Choosing moments to bound the energy of an acyclic C₁₂H₁₄ hydrocarbon in the extended Hubbard model

The molecule is C₁₂H₁₄, with the SMILES C=CC=CC=CC=C(C=C)C=C. Its 12 carbons, numbered in that order, have one π orbital each, and the 11 bonds are 1–2–…–10, 11–12 and 8–11. The Hamiltonian is H = −Σ tᵢⱼhᵢⱼ + U Σ nᵢ↑nᵢ↓ + V Σ (nᵢ − 1)(nⱼ − 1), where hᵢⱼ = Σσ (c†ᵢσ cⱼσ + h.c.) hops along a bond. The hopping tᵢⱼ is 0.9 on 2–3, 4–5, 6–7, 8–9 and 8–11, and 1.1 on the other bonds, with U = 3 and V = 0.5 on the bonds.

E₀ is the lowest energy of this finite lattice model with 12 π electrons. Which of 12 families of constraints raise a lower bound on it most cheaply?

Bounds are rounded outwards (lower ones down, upper ones up). Unless stated otherwise, gaps and percentages come from the printed numbers.

The Hückel levels are ±2.035, ±1.789, ±1.376, ±1.100, ±0.850 and ±0.378, so 12 free electrons close a shell below a gap of 0.756, at a total of −15.06. With the interaction, the best determinant found, which breaks spin symmetry with |n↑ − n↓| up to 0.60, gives E₀ ≤ −7.7138, and a Lanczos vector of spin 0 over 853,776 determinants gives E₀ ≤ −9.0514. Their difference, 1.3376, serves as the correlation energy.

A ground state makes the matrix ⟨A†B⟩ positive semidefinite for A, B in any list of operators, and has ⟨A†(Σnᵢ − 12)⟩ = 0, so the least ⟨H⟩ under these conditions is a lower bound. The first list has 1, cᵢσ, nᵢ, nᵢ↑nᵢ↓, cᵢ↑cᵢ↓, the spins Sᵢ and their adjoints. Averaging over spin rotations, particle–hole conjugation and the symmetry (9↔11, 10↔12) leaves 228 unknown moments, and the bound is −15.0562, which up to rounding is no better than dropping the interaction. No state has the optimal moments found. They make atom 2 empty, single and double with probabilities p₀ = 0.000, p₁ = 1.000 and p₂ = 0.000, for which Cauchy–Schwarz limits √(⟨h₁₂⟩² + ⟨h₂₃⟩²) to √(8p₁)(√p₀ + √p₂) = 0.00, yet they have √(1.814² + 0.823²) = 1.99.

At atom 8 the equations of motion are
  [c₈↑, H] = −1.1c₇↑ − 0.9c₉↑ − 0.9c₁₁↑ + 3n₈↓c₈↑ + φc₈↑,
  [n₈↓c₈↑, H] = 3n₈↓c₈↑ + φn₈↓c₈↑ − 1.1(n₈↓c₇↑ − S⁻₈c₇↓ + c†₇↓c₈↑c₈↓) − 0.9(n₈↓c₉↑ − S⁻₈c₉↓ + c†₉↓c₈↑c₈↓) − 0.9(n₈↓c₁₁↑ − S⁻₈c₁₁↓ + c†₁₁↓c₈↑c₈↓),
where φ = 0.5(n₇ − 1) + 0.5(n₉ − 1) + 0.5(n₁₁ − 1) is the potential of the other atoms.
They suggest some of these 12 candidates, each taken together with adjoints, spin-rotated images and i ↔ j:
- Hubbard operators: nᵢ↓cᵢ↑ on the 12 atoms
- bond hops: c†ᵢσ cⱼσ′ on the 11 bonds
- bond pairs: cᵢσ cⱼσ′ on the 11 bonds
- spin-dressed electrons: Sᶻᵢcⱼ↑ + S⁻ᵢcⱼ↓ on the 11 bonds
- charge-dressed electrons: nᵢcⱼ↑ on the 11 bonds
- pair-dressed holes: c†ⱼ↓cᵢ↑cᵢ↓ on the 11 bonds
- assisted hops: Σσ (nᵢ,−σ − ½)c†ᵢσ cⱼσ on the 11 bonds
- distant spin dressings: Sᶻᵢcₖ↑ + S⁻ᵢcₖ↓ on the 11 pairs i, k two bonds apart
- distant hops: c†ᵢσ cₖσ′ on the 11 pairs i, k two bonds apart
- three-site operators: the spin-½ parts of c†cc, one factor per atom, on the 11 connected triples
- three-site density matrices: ρ ⪰ 0 on the 11 connected triples
- stationarity conditions: ⟨[H, A†B]⟩ = 0, true of any eigenstate, for A and B of the form cᵢ↑ or nᵢ↓cᵢ↑

Each round tries every candidate left. The table gives the share of the remaining gap that it closes, and in brackets the moments that it adds. Of those that close at least 2% and a third of the round's largest share, the best per added moment is kept. A row ends when its family is kept. We stop after six rounds. Figures for sets whose bounds aren't printed use unrounded values.

candidate | round 1 | round 2 | round 3 | round 4 | round 5 | round 6
Hubbard operators | 78% (68)
bond hops | 92% (223) | 64% (223) | 9% (214) | 15% (205) | 8% (179) | 1% (179)
bond pairs | 52% (78) | 0% (78) | 0% (69) | 0% (60) | 3% (60) | 0.1% (60)
spin-dressed electrons | 0% (153) | 19% (220) | 52% (338)
charge-dressed electrons | 63% (153) | 66% (220)
pair-dressed holes | 53% (136) | 4% (212) | 29% (338) | 35% (456) | 31% (413)
assisted hops | 50% (452) | 1% (443) | 0% (409) | 0% (400) | 0.1% (356) | 0% (356)
distant spin dressings | 0% (144) | 12% (217) | 33% (347) | 36% (443) | 22% (426) | 30% (523)
distant hops | 0% (302) | 0.1% (285) | 0% (260) | 7% (235) | 0% (235) | 0% (235)
three-site operators | 0% (727) | 8% (912) | 36% (1262) | 61% (1558) | 49% (1515) | 55% (1821)
three-site density matrices | 83% (320) | 65% (294) | 30% (251) | 32% (208)
stationarity conditions | 0% (92) | 0% (92) | 1% (63) | 4% (63) | 12% (54) | 9% (54)

round | added | moments | largest block | seconds for the kept set | E₀ ≥ | gap/correlation energy
1 | Hubbard operators | 296 | 20 | 0.1 | −10.3705 | 99%
2 | charge-dressed electrons | 516 | 38 | 0.4 | −9.4964 | 33%
3 | spin-dressed electrons | 854 | 56 | 0.8 | −9.2632 | 16%
4 | three-site density matrices | 1062 | 56 | 1.9 | −9.1961 | 11%
5 | pair-dressed holes | 1475 | 74 | 3.6 | −9.1519 | 7.5%
6 | distant spin dressings | 1998 | 91 | 7.0 | −9.1222 | 5.3%

The spin-dressed electrons work together with the Hubbard operators: they raise the bound by under 0.001 in round 1, but by 0.250 in round 2. Once the Hubbard operators are in, the gain from bond hops falls from 5.516 to 0.839. Leaving one family out of the final set multiplies its gap by 3.1 (Hubbard operators), 2.6 (charge-dressed electrons), 2.00 (spin-dressed electrons), 1.16 (three-site density matrices), 1.60 (pair-dressed holes) and 1.42 (distant spin dressings).

Here are some uncertified moments of the optima found, beside the symmetry-averaged trial state's. Spin correlations are left out where the energy needn't fix them yet.

moment | round 1 | round 2 | round 6 | trial state
⟨n₁↑n₁↓⟩ | 0.113 | 0.108 | 0.125 | 0.128
⟨n₂↑n₂↓⟩ | 0.150 | 0.145 | 0.146 | 0.146
⟨n₃↑n₃↓⟩ | 0.141 | 0.126 | 0.143 | 0.147
⟨n₄↑n₄↓⟩ | 0.146 | 0.134 | 0.147 | 0.149
⟨n₅↑n₅↓⟩ | 0.142 | 0.129 | 0.146 | 0.149
⟨h₁₂⟩ | 1.568 | 1.535 | 1.610 | 1.643
⟨h₂₃⟩ | 0.891 | 0.850 | 0.697 | 0.650
⟨h₃₄⟩ | 1.429 | 1.376 | 1.506 | 1.555
⟨h₄₅⟩ | 0.946 | 0.925 | 0.761 | 0.687
⟨h₅₆⟩ | 1.398 | 1.340 | 1.476 | 1.538
⟨S₁·S₂⟩ | – | – | −0.484 | −0.497
⟨S₂·S₃⟩ | – | – | −0.114 | −0.089
⟨S₃·S₄⟩ | – | – | −0.425 | −0.438
⟨S₄·S₅⟩ | – | – | −0.139 | −0.098

The mean occupations per one-electron orbital, each rounded on its own, are:

level | round 1 | round 2 | round 6 | trial state
−2.035 | 1.974 | 1.956 | 1.928 | 1.927
−1.789 | 1.962 | 1.940 | 1.918 | 1.916
−1.376 | 1.934 | 1.902 | 1.895 | 1.889
−1.100 | 1.893 | 1.859 | 1.873 | 1.875
−0.850 | 1.847 | 1.793 | 1.839 | 1.835
−0.378 | 1.585 | 1.517 | 1.718 | 1.779
0.378 | 0.415 | 0.483 | 0.282 | 0.221
0.850 | 0.153 | 0.207 | 0.161 | 0.165
1.100 | 0.107 | 0.141 | 0.127 | 0.125
1.376 | 0.066 | 0.098 | 0.105 | 0.111
1.789 | 0.038 | 0.059 | 0.082 | 0.084
2.035 | 0.026 | 0.044 | 0.072 | 0.073

With the multipliers checked in interval arithmetic, the families kept give −9.1222 ≤ E₀ ≤ −9.0514. For other values of V, here is the bracket with the first list and Hubbard operators, and the share of it that one more family closes.

V | 0 | 0.375 | 0.75 | 1.5 | 3
E₀ ≤ | −8.314 | −8.855 | −9.470 | −11.044 | −19.431
E₀ ≥ | −8.962 | −9.987 | −11.212 | −14.490 | −24.766
bond hops | 10% | 56% | 75% | 88% | 85%
bond pairs | 0% | 0% | 0% | 0% | 0%
spin-dressed electrons | 59% | 25% | 10% | 1% | 2%
charge-dressed electrons | 23% | 60% | 75% | 83% | 80%
pair-dressed holes | 11% | 5% | 2% | 1% | 2%
assisted hops | 0% | 1% | 1% | 1% | 1%
distant spin dressings | 34% | 16% | 7% | 1% | 2%
distant hops | 0% | <0.1% | 0.1% | 1% | 1%
three-site operators | 19% | 10% | 5% | 1% | 16%
three-site density matrices | 37% | 61% | 69% | 73% | 83%
stationarity conditions | 0% | 0% | 0% | 0% | 0%